Pairing of 56 active spin-½ atoms in shells of an isotropic three-dimensional trap: quasi-spin bounds

The model keeps six levels at ε = 0, 1, 2, 3, 4, 5 (in model units), with room for 1, 3, 6, 10, 15, 21 time-reversed pairs. Of the 56 spin-½ atoms, one in level 4 and one in level 6 stay unpaired (seniority 2), and their fixed energy 8 is left out. With p_j pairs in level j, and S₊ = Σ S_j₊ creating a pair in any state,
H = 2 p₂ + 4 p₃ + 6 p₄ + 8 p₅ + 10 p₆ − G S₊S₋, G = 0.15.
Bound the lowest energy E in this sector.

Bounds are rounded outwards (lower ones down, upper ones up), and the terms that go into them to the safe side. Gaps come from the printed numbers, unless stated otherwise.

Blocking leaves Ω = 1, 3, 6, 9, 15, 20 places for 27 pairs. The levels are quasi-spins 1/2, 3/2, 3, 9/2, 15/2, 10, with S_j₊S_j₋ = p_j(Ω_j − p_j + 1). The Fermi sea p = (1, 3, 6, 9, 8, 0) gives E ≤ 148 − 0.15·(1·1 + 3·1 + 6·1 + 9·1 + 8·8) = 135.55. The total quasi-spin is ≤ 27, so its Casimir gives S₊S₋ ≤ 27·28 = 756 and E ≥ 148 − 0.15·756 = 34.6. The state φ that attains 756 fills each level to 1/2, and has energy (1/2)·404 − 113.4 ≤ 88.6.

Pair vibrations (RPA). Close the lowest four levels, with 19 pairs and energy 84. Let b = S_j₋/√Ω_j above and S_j₊/√Ω_j below. Then b†b is at most the number of excitations and [b, b†] ≤ 1, so Bogoliubov's sum of squares for true bosons, if stable, still bounds H from below. Give the bosons the coupling 0.029, and bound the other 0.121 of G by the Casimir. The modes solve
1/z + 3/(z − 2) + 6/(z − 4) + 9/(z − 6) + 15/(8 − z) + 20/(10 − z) = 1/0.029.
At z = 7.1 the left side is at most 0.15 + 0.59 + 1.94 + 8.19 + 16.67 + 6.90 < 1/0.029, so this chemical potential is stable, and the roots below that are ≤ 0.03, 2.09, 4.2 and 6.62. Their shifts from the closed levels give the zero-point energy, and the eight extra pairs count at the chemical potential, so E ≥ 84 + 8·7.1 − (0.03 − 0) − (2.09 − 2) − (4.2 − 4) − (6.62 − 6) − 0.121·756 ≥ 48.3.

Cauchy–Schwarz. Here the hole ordering S₊S₋ = S₋S₊ does better. With weights w = 0.02, 0.06, 0.11, 0.17, 0.28, 0.36 of sum 1, S₋S₊ ≤ Σ S_j₋S_j₊/w_j, so H ≥ Σ f_j(p_j) with convex f_j:
f₁ = −(0.15/0.02)(p + 1)(1 − p), increments 7.5
f₂ = 2 p − (0.15/0.06)(p + 1)(3 − p), increments −0.5, 4.5, 9.5
f₃ = 4 p − (0.15/0.11)(p + 1)(6 − p), increments −1.5, 1.3, 4.0, 6.7, 9.5, 12.2
f₄ = 6 p − (0.15/0.17)(p + 1)(9 − p), increments −0.2, 1.6, 3.4, 5.1, …, 13.9
f₅ = 8 p − (0.15/0.28)(p + 1)(15 − p), increments 1.0, 2.1, 3.2, 4.3, …, 16.0
f₆ = 10 p − (0.15/0.36)(p + 1)(20 − p), increments 2.5, 3.3, 4.2, 5.0, …, 18.3
The 27 smallest increments end at 8.3 (next: 8.5) and give p = (1, 2, 4, 5, 7, 8), so E ≥ 0 − 3.5 + 2.36 + 8.82 + 21.71 + 35 ≥ 64.3.

Two-level pieces. Write H as a sum of five pieces, each with one step of the spectrum and a share of G, so that E is at least the sum of their minima. With q pairs above level k, a piece is tridiagonal in q, for two quasi-spins that Perron–Frobenius makes maximal.
k | piece | quasi-spins | q | lowest ≥
1 | 2 q − 0.0015 S₊S₋ | 1/2, 53/2 | 26 to 27 | 50.90
2 | 2 q − 0.0015 S₊S₋ | 2, 25 | 23 to 27 | 45.02
3 | 2 q − 0.039 S₊S₋ | 5, 22 | 17 to 27 | 10.92
4 | 2 q − 0.0525 S₊S₋ | 19/2, 35/2 | 8 to 27 | −9.07
5 | 2 q − 0.0555 S₊S₋ | 17, 10 | 0 to 20 | −26.21
Piece 1 has diagonal (50.9065, 52.9065) and off-diagonal −0.0015·(27). Shifted by −50.90, its pivots are 0.00650, 1.8 > 0.
Piece 2 has diagonal (45.028, 47.019, 49.016, 51.019, 53.028) and off-diagonal −0.0015·(√2592, √3900, √3900, √2592). Shifted by −45.02, its pivots are 0.00800, 1.27, 3.99, 6.00, 8.0 > 0.
Summing all five, E ≥ 71.5.

Barta. No off-diagonal element of H is positive, so E is at least the least local energy Hψ/ψ of any ψ > 0. With the amplitude Π x_j^p_j on each placement of the 27 pairs, Hψ/ψ = Σ 2ε_j p_j − G[27 + (Σ p_j/x_j)(Σ (Ω_j − p_j) x_j)]. For x = 1, 0.864, 0.732, 0.645, 0.482, 0.377, the five lowest of the 8,328 fillings p and the highest are
(0, 0, 0, 0, 7, 20): 256 − 0.15·(27 + 67.5733·17.645) ≥ 73.10
(1, 0, 0, 0, 6, 20): 248 − 0.15·(27 + 66.499·17.127) ≥ 73.11
(1, 3, 0, 0, 3, 20): 230 − 0.15·(27 + 63.747·15.981) ≥ 73.13
(1, 3, 6, 2, 15, 0): 162 − 0.15·(27 + 46.8901·12.055) ≥ 73.16
(1, 3, 3, 0, 0, 20): 218 − 0.15·(27 + 61.621·15.231) ≥ 73.16
(0, 0, 0, 9, 15, 3): 204 − 0.15·(27 + 53.032·14.393) ≥ 85.45
So E ≥ 73.10.

The projected BCS state (S₁₊ + 0.82 S₂₊ + 0.66 S₃₊ + 0.52 S₄₊ + 0.4 S₅₊ + 0.31 S₆₊)²⁷|blocked⟩/27! has a squared norm of about 0.000274, the t²⁷ coefficient of (1 + t) (1 + 0.6724 t)³ (1 + 0.4356 t)⁶ (1 + 0.2704 t)⁹ (1 + 0.16 t)¹⁵ (1 + 0.0961 t)²⁰. It has ⟨p⟩ ≈ 0.852, 2.38, 4.28, 5.44, 7.09, 6.95 and, from unrounded values, Σ 2ε_j⟨p_j⟩ ≤ 180.7771 and ⟨S₊S₋⟩ ≥ 688.3134, so E ≤ 180.7771 − 0.15·688.3134 ≤ 77.531. Barta's least and greatest local energies Hψ/ψ for a converged ψ > 0 (8,328 components, 0.3 s) give 77.525 ≤ E ≤ 77.526, with ⟨p⟩ ≈ 0.852, 2.39, 4.28, 5.43, 7.09, 6.96. That upper bound is a gain of 58.024 on the sea, of which this projected state misses 0.0086%.

The column G = 0.15 gives the gap from each lower bound above to 77.526, as a share of that gain. The other two use their own gains, and retuned, unrounded bounds.
method | G = 0.0375 | G = 0.15 | G = 0.6 | time
Casimir | 713% | 74% | 14% | <1 ms
bosons | 267% | 50% | 11% | 0.1 s
Cauchy–Schwarz | 54% | 23% | 20% | 0.2 s
two-level pieces | 153% | 10% | 0.62% | 0.1 s
Barta | 123% | 7.6% | 0.43% | 0.1 s